Which operators carry a lower bound: 4 electrons in 6 orbitals of dimethylzinc with its C1–Zn and Zn–C3 bonds stretched to 2.75 Å

Dimethylzinc (C₂H₆Zn, SMILES C[Zn]C, with its heavy atoms numbered from the left), with its C1–Zn and Zn–C3 bonds stretched from 2.04 to 2.75 Å. Its heavy atoms lie along y. We keep 4 electrons in 6 atom-centred combinations of RHF/def2-SVP orbitals, and freeze the other 44. They are 1 = sp(Zn→C3), 2 = sp(C3→Zn), 3 = sp(C1→Zn), 4 = sp(Zn→C1), 5 = px(Zn), 6 = pz(Zn).

Let a_p and b_p remove an up and a down electron from orbital p, and E_pq = a_p†a_q + b_p†b_q. Then H = Σ h_pq E_pq + ½ Σ (pq|rs) (E_pq E_rs − δ_qr E_ps) is defined by these rounded integrals, with h_pq = h_qp and (pq|rs) = (qp|rs) = (rs|pq). Any others are set to zero. That can drop small repulsion integrals. With that and the rounding, this H is only a model of the active space. Energies are in millihartree.
h11 = −912, h22 = −1000, h33 = −1000, h44 = −912, h55 = −782, h66 = −782, h12 = −135, h13 = 33, h14 = −108, h23 = −12, h24 = 33, h34 = −135
(11|11) = 396, (11|22) = 298, (11|33) = 162, (11|44) = 251, (11|55) = 312, (11|66) = 312, (22|22) = 663, (22|33) = 113, (22|44) = 162, (22|55) = 203, (22|66) = 203, (33|33) = 663, (33|44) = 298, (33|55) = 203, (33|66) = 203, (44|44) = 396, (44|55) = 312, (44|66) = 312, (55|55) = 348, (55|66) = 307, (66|66) = 348
(12|12) = 10, (13|13) = 2, (14|14) = 7, (15|15) = 47, (16|16) = 47, (24|24) = 2, (34|34) = 10, (45|45) = 47, (46|46) = 47, (56|56) = 21
(11|12) = 13, (11|13) = 9, (11|23) = 2, (11|24) = −9, (11|34) = −2, (22|12) = −15, (22|13) = 11, (22|14) = −16, (22|23) = −5, (22|24) = −6, (22|34) = −4, (33|12) = −4, (33|13) = −6, (33|14) = −16, (33|23) = −5, (33|24) = 11, (33|34) = −15, (44|12) = −2, (44|13) = −9, (44|23) = 2, (44|24) = 9, (44|34) = 13, (55|12) = 2, (55|14) = 13, (55|23) = 2, (55|34) = 2, (66|12) = 2, (66|14) = 13, (66|23) = 2, (66|34) = 2
(12|14) = −2, (12|24) = −3, (13|34) = −3, (14|34) = −2, (15|45) = 26, (16|46) = 26

E₀ is the lowest energy of this finite-basis H for 4 electrons with total spin 0. ⟨H⟩ is linear in the moments γ_pq = ⟨E_pq⟩ and Γ(pq|rs) = ⟨E_pq E_rs⟩ − δ_qr γ_ps, the spin-free one- and two-electron reduced density matrices (RDMs). As H is real, we can take the state to be real, with γ_pq = γ_qp and Γ(pq|rs) = Γ(rs|pq) = Γ(qp|sr). Minimizing ⟨H⟩ over all values of the moments that meet a chosen set of necessary conditions is a semidefinite program, and gives a lower bound (the variational 2-RDM method, or bootstrap).

Our operators are the excitations E_pq, the triplet excitations M_pq = √6 b_p†a_q, the singlet pairs S_pq = b_q a_p + b_p a_q, the triplet pairs T_pq = √6 a_q a_p, the hole pairs S† and T†, and c_p = √2 a_p and c†. The square roots only clear fractions. Averaging a state over all directions of its spin leaves γ and Γ unchanged, so we always do so, for trial states too. Then γ and Γ determine the averages of our operators' products. Normal ordering gives
⟨M_pq†M_rs⟩ = 3δ_pr γ_qs − Γ(qp|rs) − 2Γ(qs|rp)
⟨S_pq†S_rs⟩ = Γ(pr|qs) + Γ(ps|qr)
For holes, add 2δ_pq w_rs + 2δ_rs w_pq − δ_ps w_rq − δ_rq w_ps to each Γ(pq|rs), where w = δ − γ.

The N-representability conditions that we impose are:
- Sum rules, two for the number of electrons and one for the total spin: Σ γ_pp = 4, Σ_r Γ(pq|rr) = 3γ_pq and Σ_r Γ(pr|rq) = 0.
- Box bounds: 0 ≤ γ_pp ≤ 2, 0 ≤ Γ(pp|qq) ≤ 4, and any other γ is within ±1 and Γ within ±2.
- ⟨A†A⟩ ≥ 0 for each single operator A above.
- The square O†O has ⟨O†O⟩ ≥ 0 for every real combination O of the operators in a chosen basis, so that their moment matrix ⟨A†B⟩ is positive semidefinite. It has a block for each type of operator, and the constant 1 counts as type E. Complete blocks give the P (S, T), Q (S†, T†) and G (E, M) conditions.

This H is small enough to diagonalize, so we do that first. To make a trial state, we take the main kets of the exact lowest state, and optimize and round their amplitudes. This trial state, which we don't normalize, gives an upper bound. In its kets, pq creates the singlet pair a_p†b_q† + a_q†b_p†, and pp creates a_p†b_p†.
ψ = 100|12 34⟩ + 95|12 33⟩ + 95|22 34⟩ + 72|22 33⟩ + 58|11 34⟩ + 58|12 44⟩ + 51|11 33⟩ + 51|22 44⟩ − 46|11 23⟩ − 46|23 44⟩ − 30|14 23⟩ + 28|13 22⟩ + 28|24 33⟩ + 27|11 44⟩ − 15|11 24⟩ − 15|13 44⟩ + 14|23 55⟩ + 14|23 66⟩ + 9|14 22⟩ + 9|14 33⟩ + 4|13 55⟩ + 4|13 66⟩ + 4|24 55⟩ + 4|24 66⟩ − 3|12 55⟩ − 3|12 66⟩ − 3|22 55⟩ − 3|22 66⟩ − 3|33 55⟩ − 3|33 66⟩ − 3|34 55⟩ − 3|34 66⟩
Its energy is U ≈ −2969.519, and its correlation energy, counted from the determinant of its most occupied natural orbitals, is 61. The orbitals hold 0.86, 1.13, 1.13, 0.86, 0.01 and 0.01 electrons. By the gap we mean U minus the lower bound, and by a gain or loss a rise or fall of the lower bound. We also use E₀ to judge our progress and decide when to stop.

We start with all 157 operators in the basis. The bound is then −2972.126, and the gap is 2.607. Adding the T1 and T2 conditions as well, ⟨O†O + OO†⟩ ≥ 0 for every cubic O, would leave 0.239. The question is which of our operators the bound needs, if we let the gap grow to a limit of about 27. Choices are made before rounding, and ties or very near ties are broken arbitrarily. Gains, losses and computed bounds follow from the rounded gaps, so a very small gain or loss shows as zero. Moments, matrix entries, weights and other diagnostics are each rounded from unrounded values, so they can disagree in the last digits, or show as zero when small. Numbers are computed in floating point unless they are called proved. Proved bounds are rounded outwards, and the windows between them come from the printed numbers, as do percentages. By the minimizer we mean the optimal moments, taken near their analytic centre if they aren't unique.

Leaving aside the smallest blocks:
block | operators | gap without it | gap with no other block
E | 37 | 17.98 | 75.4
M | 36 | 3.60 | 193.6
S | 21 | 10.23 | 628
S† | 21 | 3.46 | 985
T | 15 | 2.613 | 2190
T† | 15 | 2.607 | 2262

The dual solution is a certificate: it writes ⟨H⟩ as the bound plus nonnegative terms, such as weighted squares. A term's slack is its value in ψ, so the slacks add up to the gap and show where the bound, or ψ, falls short. In a tight certificate, an operator's square can therefore have a large weight only if the operator nearly annihilates ψ. A certificate's split into squares isn't unique, so squares that we quote in different places can come from different splits.

These are some of the certificate's main squares:
weight | operator | slack
130 | E22 − 0.42 E44 − 0.35 E33 − 0.5 + … | 0.41
115 | E33 − 0.37 E11 − 0.35 E34 − 0.77 + … | 0.28
72 | M44 + 0.99 M11 + 0.81 M22 + 0.78 M33 + … | 0.07
44 | S33 − 0.81 S34 + 0.51 S13 − 0.23 S44 + … | 0.11
43 | S22 − 0.82 S12 + 0.52 S24 − 0.23 S11 + … | 0.11
36 | M21 − 0.55 M22 − 0.34 M24 − 0.23 M12 + … | 0.25
35 | M34 − 0.66 M33 − 0.34 M31 − 0.21 M43 + … | 0.24
The operator E33 − 1.2 E34 takes an electron from the antibonding combination of sp(C1→Zn) and sp(Zn→C1), φ3 − 1.2φ4 (where φ_p is orbital p), which holds only 0.16 electrons. So its square averages to only 0.35 in ψ, against 1.6 for E33 alone.
The sum M33 + M44 is √6 times the spin-lowering operator of sp(C1→Zn) and sp(Zn→C1) together, whose spins largely cancel: its square averages to 0.48 in ψ, against 1.9 for M44 alone.
The operator S33 − 1.2 S34 takes an electron from the antibonding combination of sp(C1→Zn) and sp(Zn→C1), φ3 − 1.2φ4, which holds only 0.16 electrons. So its square averages to only 0.20 in ψ, against 0.85 for S33 alone.

We first remove the whole of blocks T, T†, c and c†, which leaves a gap of 2.613. We then try removing each operator in turn, and drop E15, E16, E25, E26, E35, E36, E45, E46, E51, E52, E53, E54, E55, E56, E61, E62, E63, E64, E65, E66, M13, M15, M16, M23, M25, M26, M35, M36, M45, M46, M51, M52, M53, M54, M55, M56, M61, M62, M63, M64, M65, M66, S56, S15†, S16†, S23†, S25†, S26†, S35†, S36†, S45†, S46† and S56†, which add little. That leaves a gap of 2.686. From here we remove one operator at a time. Removing an operator is like adding an infinite ε to its diagonal entry in the moment matrix. As ε grows, the bound falls at the rate Z, the operator's diagonal entry in the certificate's Gram matrix. But Z shrinks as other operators take over, at first over the range r = −Z/(dZ/dε). So Zr is a rough guide to the loss. It is usually too low, and far too low if the others can't take over fully. One extra solve gives Z and r for every operator, from the interior-point solver's Hessian on the central path at a barrier weight of gap/200. The first time, we try every removal by solving again. After that we try the four with the least Zr, five at random, and those that lost least when last tried. We take the one that loses least, and the tables show it with a random sample of the others that we tried.

Next we remove these, with the gap after each: M42 → 2.720; M41 → 2.774; S25 → 2.927; S26 → 2.927.

With 58 operators left, the gap is 2.927. We try 10 removals, and show 6.
operator | Z | r | Zr | loss
E24 | 2.9 | 0.015 | 0.044 | 0.30
E31 | 3.6 | 0.023 | 0.083 | 0.21
M14 | 1.4 | 0.044 | 0.062 | 0.11
M33 | 44 | 0.020 | 0.88 | 0.88
S45 | 35 | 0.0018 | 0.063 | 0.61
S46 | 35 | 0.0018 | 0.063 | 0.61
We remove M14, which moves an electron from sp(Zn→C1) to sp(Zn→C3) and flips its spin. That makes S34 matter more: its loss rises from 0.92 to 1.66.

With 57 operators left, the gap is 3.04. We try 13 removals, and show 6.
operator | Z | r | Zr | loss
E13 | 3.2 | 0.024 | 0.077 | 0.15
M43 | 1.3 | 0.080 | 0.10 | 0.20
S35 | 4.3 | 0.013 | 0.056 | 0.36
S36 | 4.3 | 0.013 | 0.056 | 0.36
S13† | 5.7 | 0.068 | 0.39 | 0.58
S34† | 12 | 0.079 | 0.95 | 1.60
We remove E13, which moves an electron from sp(C1→Zn) to sp(Zn→C3).

With 56 operators left, the gap is 3.19. We try 12 removals, and show 8.
operator | Z | r | Zr | loss
1 | 36 | 0.0026 | 0.094 | 0.21
E24 | 5.3 | 0.020 | 0.11 | 0.59
M34 | 39 | 0.049 | 1.9 | 0.97
M43 | 1.3 | 0.092 | 0.12 | 0.27
S14 | 23 | 0.084 | 1.9 | 27.4
S46 | 40 | 0.0029 | 0.12 | 1.77
S55† | 0.073 | 2.2 | 0.16 | 0.23
S66† | 0.073 | 2.2 | 0.16 | 0.23
We remove the constant. That makes E44 matter more: its loss rises from 8.25 to 16.46.

With 55 operators left, the gap is 3.40. We try 12 removals, and show 6.
operator | Z | r | Zr | loss
E14 | 18 | 0.16 | 2.9 | 7.18
E24 | 5.2 | 0.017 | 0.088 | 0.61
M43 | 1.2 | 0.091 | 0.11 | 0.20
S33 | 56 | 0.12 | 6.7 | 3.27
S55† | 0.076 | 2.2 | 0.17 | 0.24
S66† | 0.076 | 2.2 | 0.17 | 0.24
We remove M43, which moves an electron from sp(C1→Zn) to sp(Zn→C1) and flips its spin.

Next we remove S55†, which leaves a gap of 3.84.

With 53 operators left, the gap is 3.84. We try 13 removals, and show 7.
operator | Z | r | Zr | loss
E12 | 7.2 | 0.16 | 1.2 | 1.79
E24 | 4.0 | 0.027 | 0.11 | 0.78
S34 | 46 | 0.17 | 7.8 | 4.81
S36 | 5.7 | 0.016 | 0.091 | 0.47
S14† | 2.8 | 0.077 | 0.22 | 0.28
S24† | 6.2 | 0.13 | 0.81 | 1.79
S66† | 0.064 | 2.3 | 0.15 | 0.21
We remove S66†, which puts a singlet pair into pz(Zn).

With 52 operators left, the gap is 4.05. We try 11 removals, and show 5.
operator | Z | r | Zr | loss
E32 | 1.5 | 0.071 | 0.11 | 0.38
M32 | 1.0 | 0.13 | 0.13 | 0.37
S35 | 5.3 | 0.016 | 0.085 | 0.40
S36 | 5.3 | 0.016 | 0.085 | 0.40
S14† | 2.0 | 0.073 | 0.15 | 0.19
We remove S14†, which puts a singlet pair into sp(Zn→C3) and sp(Zn→C1). That makes E22 matter more: its loss rises from 18.74 to 27.7.
The new minimizer has γ14 = 0.369 (0.348 in ψ; coefficient −216 in ⟨H⟩, counting every term with this moment) and γ44 = 0.870 (0.863 in ψ). For A = S44†, B = S34†, C = S14† and D = S11†,
⟨A†A⟩ = 4 − 4γ44 + 2Γ(44|44) = 0.975
⟨A†B⟩ = −2γ34 + 2Γ(34|44) = −0.992, ⟨B†B⟩ = 2 − γ33 − γ44 + Γ(33|44) + Γ(34|43) = 1.273
⟨A†C⟩ = −2γ14 + 2Γ(14|44) = −0.451, ⟨B†C⟩ = −γ13 + Γ(13|44) + Γ(14|43) = 0.078, ⟨C†C⟩ = 2 − γ11 − γ44 + Γ(11|44) + Γ(14|41) = 0.776
⟨A†D⟩ = 2Γ(14|14) = 0.084, ⟨B†D⟩ = 2Γ(13|14) = 0.000, ⟨C†D⟩ = −2γ14 + 2Γ(11|14) = −0.447, ⟨D†D⟩ = 4 − 4γ11 + 2Γ(11|11) = 0.98
So O = A + 0.7B + 0.6C + 0.2D has ⟨O†O⟩ = −0.021, against 0.067 in ψ.

With 51 operators left, the gap is 4.24. We try 10 removals, and show 5.
operator | Z | r | Zr | loss
E33 | 90 | 0.060 | 5.4 | 26.2
M22 | 36 | 0.015 | 0.54 | 2.37
M32 | 0.91 | 0.12 | 0.11 | 0.32
S35 | 4.3 | 0.013 | 0.056 | 0.26
S24† | 4.9 | 0.11 | 0.54 | 1.64
We remove S35, which takes a singlet pair from sp(C1→Zn) and px(Zn).
The new minimizer has Γ(13|55) = −0.036 (−0.002 in ψ; coefficient 0 in ⟨H⟩), Γ(15|53) = −0.016 (0.001 in ψ; coefficient 0 in ⟨H⟩), Γ(11|55) = 0.00, Γ(15|51) = 0.00, Γ(33|55) = 0.01 and Γ(35|53) = 0.00. For O = S15 + 0.9 S35,
⟨O†O⟩ = [Γ(11|55) + Γ(15|51)] + 0.81[Γ(33|55) + Γ(35|53)] + 1.8[Γ(13|55) + Γ(15|53)] = 0.000 + 0.008 − 0.094 = −0.086, against 0.0018 in ψ.

Next we remove S36, which leaves a gap of 4.50.

With 49 operators left, the gap is 4.50. We try 13 removals, and show 5.
operator | Z | r | Zr | loss
E24 | 4.2 | 0.044 | 0.18 | 2.24
E32 | 1.2 | 0.091 | 0.11 | 0.31
S16 | 32 | 0.0019 | 0.061 | 1.83
S45 | 40 | 0.0016 | 0.064 | 1.83
S11† | 1.9 | 0.24 | 0.46 | 1.38
We remove E32, which moves an electron from sp(C3→Zn) to sp(C1→Zn).

With 48 operators left, the gap is 4.81. We try 20 removals, and show 7.
operator | Z | r | Zr | loss
M11 | 50 | 0.023 | 1.2 | 1.40
M12 | 4.8 | 0.15 | 0.72 | 1.03
M32 | 1.7 | 0.18 | 0.31 | 0.60
M44 | 40 | 0.032 | 1.3 | 1.55
S23 | 3.4 | 0.21 | 0.71 | 2.34
S13† | 3.5 | 0.13 | 0.46 | 1.54
S44† | 1.5 | 0.22 | 0.33 | 1.19
We remove M32, which moves an electron from sp(C3→Zn) to sp(C1→Zn) and flips its spin.
The new minimizer has Γ(12|13) = 0.08 (0.03 in ψ; coefficient 0 in ⟨H⟩) and Γ(12|31) = 0.19 (0.14 in ψ; coefficient 0 in ⟨H⟩). For A = M12, B = M32, C = M31 and D = M11,
⟨A†A⟩ = 3γ22 − 2Γ(11|22) − Γ(12|21) = 1.38
⟨A†B⟩ = −Γ(12|23) − 2Γ(13|22) = 0.170, ⟨B†B⟩ = 3γ22 − 2Γ(22|33) − Γ(23|32) = 1.23
⟨A†C⟩ = −3Γ(12|13) = −0.235, ⟨B†C⟩ = 3γ12 − 2Γ(12|33) − Γ(13|32) = 1.112, ⟨C†C⟩ = 3γ11 − 2Γ(11|33) − Γ(13|31) = 1.25
⟨A†D⟩ = 3γ12 − 3Γ(11|12) = 1.487, ⟨B†D⟩ = −Γ(11|23) − 2Γ(12|31) = −0.157, ⟨C†D⟩ = −3Γ(11|13) = −0.27, ⟨D†D⟩ = 3γ11 − 3Γ(11|11) = 1.91
So O = A − B + 0.9C − 0.7D has ⟨O†O⟩ = −0.17, against 0.17 in ψ.

Next we remove these, with the gap after each: M12 → 6.01; E23 → 6.88.

With 45 operators left, the gap is 6.88. We try 17 removals, and show 6.
operator | Z | r | Zr | loss
E42 | 6.4 | 0.19 | 1.2 | 2.60
M11 | 29 | 0.036 | 1.0 | 5.12
S46 | 43 | 0.0020 | 0.086 | 2.13
S11† | 2.9 | 0.17 | 0.49 | 1.63
S13† | 3.7 | 0.12 | 0.44 | 2.77
S44† | 1.9 | 0.19 | 0.36 | 0.99
We remove S44†, which puts a singlet pair into sp(Zn→C1).
The new minimizer has Γ(24|24) = −0.08 (−0.01 in ψ; coefficient 2 in ⟨H⟩) and Γ(14|24) = −0.04 (0.01 in ψ; coefficient 0 in ⟨H⟩). For A = S22†, B = S44†, C = S12† and D = S34†,
⟨A†A⟩ = 4 − 4γ22 + 2Γ(22|22) = 0.32
⟨A†B⟩ = 2Γ(24|24) = −0.151, ⟨B†B⟩ = 4 − 4γ44 + 2Γ(44|44) = 0.97
⟨A†C⟩ = −2γ12 + 2Γ(12|22) = −0.64, ⟨B†C⟩ = 2Γ(14|24) = −0.09, ⟨C†C⟩ = 2 − γ11 − γ22 + Γ(11|22) + Γ(12|21) = 1.28
⟨A†D⟩ = 2Γ(23|24) = −0.02, ⟨B†D⟩ = −2γ34 + 2Γ(34|44) = −1.01, ⟨C†D⟩ = Γ(13|24) + Γ(14|23) = 0.07, ⟨D†D⟩ = 2 − γ33 − γ44 + Γ(33|44) + Γ(34|43) = 1.27
So O = A + 0.6B + 0.5C + 0.4D has ⟨O†O⟩ = −0.16, against 0.062 in ψ.

Next we remove these, with the gap after each: S24† → 9.68; S13† → 11.06.

With 42 operators left, the gap is 11.06. We try 14 removals, and show 8.
operator | Z | r | Zr | loss
E12 | 6.8 | 0.28 | 1.9 | 3.81
M34 | 25 | 0.17 | 4.3 | 17.01
S15 | 49 | 0.0027 | 0.13 | 7.23
S16 | 49 | 0.0027 | 0.13 | 7.23
S33 | 58 | 0.27 | 16 | 43.7
S45 | 42 | 0.0032 | 0.13 | 7.23
S46 | 42 | 0.0032 | 0.13 | 7.23
S11† | 1.1 | 0.54 | 0.59 | 2.05
We remove S11†, which puts a singlet pair into sp(Zn→C3). That makes E11 matter more: its loss rises from 26.8 to 45.6.
The new minimizer has Γ(13|13) = −0.11 (−0.01 in ψ; coefficient 2 in ⟨H⟩) and Γ(13|14) = −0.12 (0.01 in ψ; coefficient 0 in ⟨H⟩). For A = S33†, B = S11†, C = S12† and D = S34†,
⟨A†A⟩ = 4 − 4γ33 + 2Γ(33|33) = 0.29
⟨A†B⟩ = 2Γ(13|13) = −0.22, ⟨B†B⟩ = 4 − 4γ11 + 2Γ(11|11) = 0.95
⟨A†C⟩ = 2Γ(13|23) = −0.02, ⟨B†C⟩ = −2γ12 + 2Γ(11|12) = −1.02, ⟨C†C⟩ = 2 − γ11 − γ22 + Γ(11|22) + Γ(12|21) = 1.29
⟨A†D⟩ = −2γ34 + 2Γ(33|34) = −0.61, ⟨B†D⟩ = 2Γ(13|14) = −0.23, ⟨C†D⟩ = Γ(13|24) + Γ(14|23) = −0.04, ⟨D†D⟩ = 2 − γ33 − γ44 + Γ(33|44) + Γ(34|43) = 1.29
So O = A + 0.8B + 0.6C + 0.5D has ⟨O†O⟩ = −0.49, against 0.10 in ψ.

With 41 operators left, the gap is 13.11. We try 11 removals, and show 7.
operator | Z | r | Zr | loss
E31 | 6.4 | 0.16 | 1.0 | 26.1
E34 | 11 | 0.12 | 1.3 | 13.23
M21 | 9.2 | 0.12 | 1.1 | 13.02
S16 | 48 | 0.0034 | 0.16 | 7.67
S46 | 42 | 0.0039 | 0.16 | 7.67
S12† | 9.1 | 0.43 | 3.9 | 3.52
S22† | 35 | 0.13 | 4.6 | 3.56
We remove S12†, which puts a singlet pair into sp(Zn→C3) and sp(C3→Zn). That makes E22 matter more: its loss rises from 54.6 to 130.6.
The new minimizer has Γ(12|22) = 0.463 (0.51 in ψ; coefficient −30 in ⟨H⟩), Γ(22|22) = 0.391 (0.424 in ψ), γ22 = 1.138 (1.129 in ψ), γ11 = 0.86, γ12 = 0.812, Γ(11|22) = 0.73 and Γ(12|21) = 0.49. For O = S22† + 0.5 S12†,
⟨O†O⟩ = [4 − 4γ22 + 2Γ(22|22)] + 0.25[2 − γ11 − γ22 + Γ(11|22) + Γ(12|21)] + [2Γ(12|22) − 2γ12] = 0.230 + 0.306 − 0.698 = −0.162, against 0.005 in ψ.

Next we remove S22†, which leaves a gap of 16.68.

With 39 operators left, the gap is 16.68. We try 11 removals, and show 5.
operator | Z | r | Zr | loss
M31 | 7.0 | 0.58 | 4.1 | 35.4
S16 | 57 | 0.0035 | 0.20 | 9.11
S45 | 49 | 0.0040 | 0.20 | 9.11
S46 | 49 | 0.0040 | 0.20 | 9.11
S33† | 19 | 0.11 | 2.1 | 1.05
We remove S33†, which puts a singlet pair into sp(C1→Zn). That makes E33 matter more: its loss rises from 119.9 to 253.2.
The new minimizer has Γ(33|34) = 0.442 (0.51 in ψ; coefficient −30 in ⟨H⟩), Γ(33|33) = 0.379 (0.42 in ψ), γ33 = 1.121, γ34 = 0.799, γ44 = 0.89, Γ(33|44) = 0.75 and Γ(34|43) = 0.45. For O = S33† + 0.5 S34†,
⟨O†O⟩ = [4 − 4γ33 + 2Γ(33|33)] + 0.25[2 − γ33 − γ44 + Γ(33|44) + Γ(34|43)] + [2Γ(33|34) − 2γ34] = 0.274 + 0.297 − 0.714 = −0.143, against 0.005 in ψ.

Next we remove S34†, which leaves a gap of 17.73.

With 37 operators left, the gap is 17.73. We try 10 removals, and show 7.
operator | Z | r | Zr | loss
M11 | 13 | 0.16 | 2.1 | 8.74
S12 | 31 | 0.47 | 15 | 21.8
S13 | 50 | 0.49 | 25 | 16.6
S15 | 60 | 0.0034 | 0.20 | 9.48
S24 | 19 | 0.22 | 4.2 | 3.43
S45 | 51 | 0.0039 | 0.20 | 9.48
S46 | 51 | 0.0039 | 0.20 | 9.48
We remove S24, which takes a singlet pair from sp(C3→Zn) and sp(Zn→C1).
The new minimizer has Γ(23|42) = −0.09 (−0.51 in ψ; coefficient 0 in ⟨H⟩), Γ(12|14) = 0.25 (0.14 in ψ; coefficient −4 in ⟨H⟩), Γ(11|11) = 0.22, Γ(12|13) = −0.03, Γ(22|33) = 1.23, Γ(22|34) = 0.78, Γ(22|44) = 1.01, Γ(23|32) = −0.18 and Γ(24|42) = −0.54. For O = S24 − 0.7 S11 − 0.6 S23,
⟨O†O⟩ = [Γ(22|44) + Γ(24|42)] + 0.98Γ(11|11) + 0.36[Γ(22|33) + Γ(23|32)] − 2.8Γ(12|14) − 1.2[Γ(22|34) + Γ(23|42)] + 1.68Γ(12|13) = 0.47 + 0.22 + 0.38 − 0.70 − 0.83 − 0.05 = −0.51, against 0.055 in ψ.

Every removal that we try now would take the gap past our limit, so we stop. A check of all the removals shows that the cheapest, of M11, would raise it to 33.7. We end with these 36 operators, for which the bound is −2990.68 and the gap is 21.16:
Block E: E11, E12, E14, E21, E22, E24, E31, E33, E34, E41, E42, E43, E44
Block M: M11, M21, M22, M24, M31, M33, M34, M44
Block S: all but S24, S25, S26, S35, S36 and S56

Losses don't add. Two operators that can stand in for each other lose more together than the sum, and two that need each other lose less. We try a random 40 of the 416 pairs that share an orbital or a block. These are the three that lose most relative to the sum, the two that lose least, and two more at random:
A | B | without A | without B | without both
E14 | E41 | 28.3 | 59.5 | 214.7
E22 | M22 | 248.0 | 59.5 | 416
E41 | E42 | 59.5 | 34.9 | 70.2
M21 | S11 | 58.1 | 207.1 | 277.6
M33 | M34 | 99.6 | 68.5 | 99.6
S13 | S16 | 32.3 | 29.3 | 79.7
S16 | S34 | 29.3 | 17.0 | 62.6

The sum-of-squares certificate for the conditions that we chose, rounded to rational numbers and verified in exact arithmetic, proves E₀ ≥ −2990.68. These are some of its main squares:
weight | operator | slack
160 | E22 − 0.62 E33 − 0.38 E44 − 0.36 E21 + … | 2.9
88 | E33 − 0.8 E11 − 0.46 E34 − 0.42 E41 + … | 1.7
53 | S13 − 0.55 S34 + 0.42 S33 − 0.36 S23 + … | 1.3
48 | M33 + 0.79 M22 + 0.74 M44 + 0.7 M11 + … | 0.8
29 | M34 + 0.68 M22 + 0.6 M11 + 0.46 M44 + … | 1.1
27 | S33 − 0.86 S34 + 0.39 S44 + 0.17 S23 + … | 1.7
The operator E22 − 1.2 E21 takes an electron from the antibonding combination of sp(C3→Zn) and sp(Zn→C3), φ2 − 1.2φ1, which holds only 0.16 electrons. So its square averages to only 0.35 in ψ, against 1.6 for E22 alone.

With the trial state, we have proved −2990.68 ≤ E₀ ≤ −2969.51, a window of 21.17, or 35% of ψ's correlation energy. Our earlier diagonalization gave E₀ ≈ −2969.75, so the lower bound is off by 20.93 and the upper by 0.24.